19 strictly correlated electrons in a Gaussian cloud with an exponential core

In continuous three-dimensional space, 19 electrons have a density ρ that is the sum of a part ∝ exp(−2r), holding 1, and a part ∝ exp(−r²/4), holding 18. Pairs at distance d repel with w = exp(−d/5)/d. V is the least mean repulsion of any plan, a joint distribution of the 19 positions with density ρ.

Bounds on V are rounded outwards (lower ones down, upper ones up), and percentages come from the printed numbers unless stated otherwise.

A first bound uses only ∫r²ρ = 1·3 + 18·6 = 111. As Σ_{i<j} d² = 19Σ|r_i|² − |Σr_i|², the mean d² of the 171 pairs is at most (1/9)·111 ≈ 12.3, and since w is falling and convex in d², V is at least 171 times w at that d²: V ≥ 24.1.

Upper bounds. The mean number N(r) within r is 1, 2, … at r = 0.799, 1.05, 1.24, 1.40, 1.54, 1.68, 1.81, 1.94, 2.07, 2.20, 2.33, 2.48, 2.63, 2.79, 2.98, 3.20, 3.48, 3.90. Cut ρ into 1900 thin shells of equal weight, deal them into 100 equally likely configurations, optimize each one's angles and rotate it at random. Placing electrons at N(r) = t, 1 + t, 2 + t, … for 0 < t < 1 gives V ≤ 34.967, the zigzag t, 2 − t, 2 + t, 4 − t, 4 + t, … gives 34.914, and annealing the deal gives 34.892 (40 s).

Lower bounds. Suppose w ≥ g = u(r) + u(r′) + Σ_{l≤L} K_l(r, r′) P_l(cos θ) at all radii and mutual angles θ, where each kernel K_l is positive semidefinite. Summed over all pairs and self-pairs, its term is a sum of squared multipole moments, which average at least those of ρ (zero for l > 0). So V ≥ 18∫ρu + ½∬ρρK₀ − ½Σ∫ρK_l(r, r). A semidefinite program finds g in 20 radial splines, and interval arithmetic checks it everywhere, lowering it slightly where needed. Gaps to the best plan are relative to its repulsion:
L | unknowns | V ≥ | gap | time | g at r = r′ = 2.1
0 | 210 | 19.764 | 43% | 5 s | 0.103
1 | 420 | 30.825 | 12% | 9 s | 0.185 + 0.128 cos θ
2 | 630 | 33.416 | 4.2% | 13 s | 0.214 + 0.176 cos θ + 0.064 P₂
3 | 840 | 34.563 | 0.94% | 16 s | 0.235 + 0.216 cos θ + 0.110 P₂ + 0.043 P₃
4 | 1050 | 34.809 | 0.24% | 15 s | 0.245 + 0.235 cos θ + 0.137 P₂ + 0.063 P₃ + 0.018 P₄
6 | 1470 | 34.836 | 0.16% | 23 s | 0.250 + 0.244 cos θ + 0.150 P₂ + 0.075 P₃ + 0.028 P₄ + 0.006 P₅
8 | 1890 | no gain | 0.16% | 35 s | 0.250 + 0.244 cos θ + 0.150 P₂ + 0.075 P₃ + 0.028 P₄ + 0.007 P₅
Terms of g under 0.0005 in size are left out.

So 34.836 ≤ V ≤ 34.892. What follows is uncertified. In the best plan, multipole fluctuations account for 6% of the unrounded gap (l = 1), 10% (l = 2), 4% (l = 3), 5% (l = 4) and 8% (l = 5). The rest is any other l, w − g on the plan's pairs, and discretization.

The bound's derivative approximates the Kantorovich potential v = δV/δρ; a trap −v would balance the repulsion. The last three columns are averages over the best plan, for an electron at r and for the count within r:
r | N(r) | ρ | v − v(4.7) | outward force | distance to nearest neighbour | count's variance
0.44 | 0.20 | 0.52 | 4.96 | 0.75 | 1.4 | 0.2
0.66 | 0.60 | 0.45 | 4.77 | 1.0 | 1.4 | 0.2
1.2 | 2.80 | 0.31 | 4.07 | 1.5 | 1.5 | 0.8
1.5 | 4.70 | 0.25 | 3.60 | 1.6 | 1.5 | 0.2
1.8 | 6.91 | 0.19 | 3.11 | 1.6 | 1.6 | 1.3
2 | 8.46 | 0.15 | 2.79 | 1.6 | 1.7 | 1.7
2.3 | 10.74 | 0.11 | 2.33 | 1.5 | 1.8 | 1.1
2.5 | 12.17 | 0.087 | 2.04 | 1.4 | 1.9 | 1.4
2.9 | 14.61 | 0.050 | 1.51 | 1.2 | 2.1 | 1.6
3.3 | 16.40 | 0.027 | 1.07 | 1.0 | 2.3 | 0.4
4.2 | 18.42 | 0.0050 | 0.306 | 0.68 | 3.0 | 0.4
4.7 | 18.79 | 0.0016 | 0 | 0.55 | 3.3 | 0.2

How closely the rounded series for g follow w at r = r′ = 2.1:
θ | w | L = 1 | L = 2 | L = 4 | L = 8
15° | 1.635 | 0.309 | 0.442 | 0.658 | 0.704
30° | 0.740 | 0.296 | 0.406 | 0.555 | 0.579
45° | 0.451 | 0.276 | 0.354 | 0.427 | 0.433
60° | 0.313 | 0.249 | 0.294 | 0.313 | 0.313
75° | 0.235 | 0.218 | 0.234 | 0.232 | 0.234
90° | 0.186 | 0.185 | 0.182 | 0.183 | 0.186
105° | 0.154 | 0.152 | 0.143 | 0.154 | 0.154
120° | 0.133 | 0.121 | 0.118 | 0.133 | 0.133
150° | 0.110 | 0.074 | 0.102 | 0.107 | 0.110
180° | 0.103 | 0.057 | 0.102 | 0.102 | 0.102

Each program's dual is a relaxed pair distribution. In any plan 19 + 2⟨Σ_{i<j} P_l(cos θ)⟩ is a mean square, but these distributions need to keep it nonnegative only for l ≤ L:
l | L = 1 | L = 2 | L = 4 | L = 8 | plan
1 | 0.2 | 0.05 | 0.2 | 0.2 | 0.3
2 | −147 | 1.4 | 0.3 | 0.3 | 0.3
3 | 45 | −144 | 2.8 | 2.0 | 2.1
4 | 138 | 136 | 7 | 9 | 8
5 | −13 | 9 | −26 | 1.3 | 3
6 | −71 | 108 | 98 | 51 | 53